Effective mass along ∇x from the ground state's density, in a simple cubic lattice with space group Pm3̄m

In the infinite continuum, H = −∇² + (∇²√ρ)/√ρ has ground state √ρ, where

ρ = 1 + 0.08 C₁ + 0.5 C₂
C₁ = cos x + cos y + cos z
C₂ = cos x cos y cos z

For small k along ∇x the lowest band is φ|k|². Bound φ = m/m*, which is also a mean-field condensate's superfluid fraction at this density.

Bounds are rounded outwards (lower ones down, upper ones up). Percentages come from the printed numbers.

For periodic u, the state √ρ exp(iκ(x + u)) has energy κ²J, where J = ⟨ρ|∇(x + u)|²⟩ is a mean over the cell. The best u is exact to order κ², so φ = min J. Term by term, 0.26 ≤ ρ ≤ 1.74, so φ ≥ 0.26. By Cauchy–Schwarz, any conserved current also gives a lower bound. A uniform one gives φ ≥ 1/⟨1/ρ⟩ ≥ 0.95, and straight streamlines (Leggett) the mean of each line's harmonic mean, φ ≥ 0.96. At fixed x, ρ averages to 1 + 0.08 cos x, so the best u(x) gives the harmonic mean of that, φ ≤ 0.997.

Any u has a residual r = ∇·ρ∇(x + u), and correcting it would lower J by exactly ⟨r (−∇·ρ∇)⁻¹ r⟩. Replacing ρ there by its extremes puts the minimum between J − R/0.26 and J − R/1.74, where R = ⟨r (−∇²)⁻¹ r⟩. These eight waves are needed, with −∇²f = tf:

wave | t | mean square
f₁ = sin x | 1 | 1/2
f₂ = sin x cos y cos z | 3 | 1/8
f₃ = sin x cos y + sin x cos z | 2 | 1/2
f₄ = sin 2x | 4 | 1/2
f₅ = sin 2x cos y cos z | 6 | 1/8
f₆ = sin x cos 2y cos z + sin x cos y cos 2z | 6 | 1/4
f₇ = sin 2x cos 2y + sin 2x cos 2z | 8 | 1/2
f₈ = sin 2x cos 2y cos 2z | 12 | 1/8

∇x·∇C₁ = −f₁ and ∇x·∇C₂ = −f₂. So u = 0 has r = −0.08 f₁ − 0.5 f₂ and R = 0.08²×(1/2)/1 + 0.5²×(1/8)/3 ≈ 0.01362, giving 0.947 ≤ φ ≤ 0.993, which gains nothing from below. Next vary u in f₁ and f₂.

−∇·(C₁∇f₁) = f₃ + f₄
−∇·(C₂∇f₁) = f₅
−∇·(C₁∇f₂) = f₃ + 2 f₅ + 2 f₆
−∇·(C₂∇f₂) = (1/4) f₄ + (1/2) f₇ + (3/4) f₈

With coefficients c₁ and c₂, J = 1 + 0.08 c₁ + 0.125 c₂ + 0.5 c₁² + 0.375 c₂². Near its minimum, u = −0.08 f₁ − 0.17 f₂ has J ≈ 0.98639 and
r = 0.01 f₂ + 0.02 f₃ + 0.02765 f₄ + 0.0672 f₅ + 0.0272 f₆ + 0.0425 f₇ + 0.06375 f₈.
Then R ≈ 0.000480 (its largest parts being 24% from f₇, 21% from f₃ and 20% from f₄), so 0.9845 ≤ φ ≤ 0.9862. The best u has the symmetry of ∇x·∇ρ, and all such waves up to a cutoff give:

symmetrized waves in u | J ≤ | φ ≥ | φ ≤ | width/(1 − φ) | time
3 with t ≤ 3 | 0.9863 | 0.9848 | 0.9861 | 9.2% | 1 ms
8 with t ≤ 6 | 0.98606 | 0.98539 | 0.98596 | 4.0% | 13 ms
19 with t ≤ 13 | 0.985859 | 0.985830 | 0.985855 | 0.18% | 2 ms
44 with t ≤ 25 | 0.9858488 | 0.9858456 | 0.9858484 | 0.020% | 45 ms
98 with t ≤ 44 | 0.98584770 | 0.98584760 | 0.98584768 | 0.00057% | 5 ms

So 1.01435548 ≤ m*/m ≤ 1.01435557. Second order in ρ − 1 gives 1 − 0.01362, which is provably too high, by about 3.8% of 1 − φ.

Changing the modulation gives:

ρ | second order | certified φ
1 + 0.04 C₁ + 0.25 C₂ | 0.9966 | [0.9965, 0.9966]
1 + 0.5 C₂ | 0.9896 | [0.9893, 0.9894]
1 + 0.08 C₁ | 0.9968 | [0.9967, 0.9968]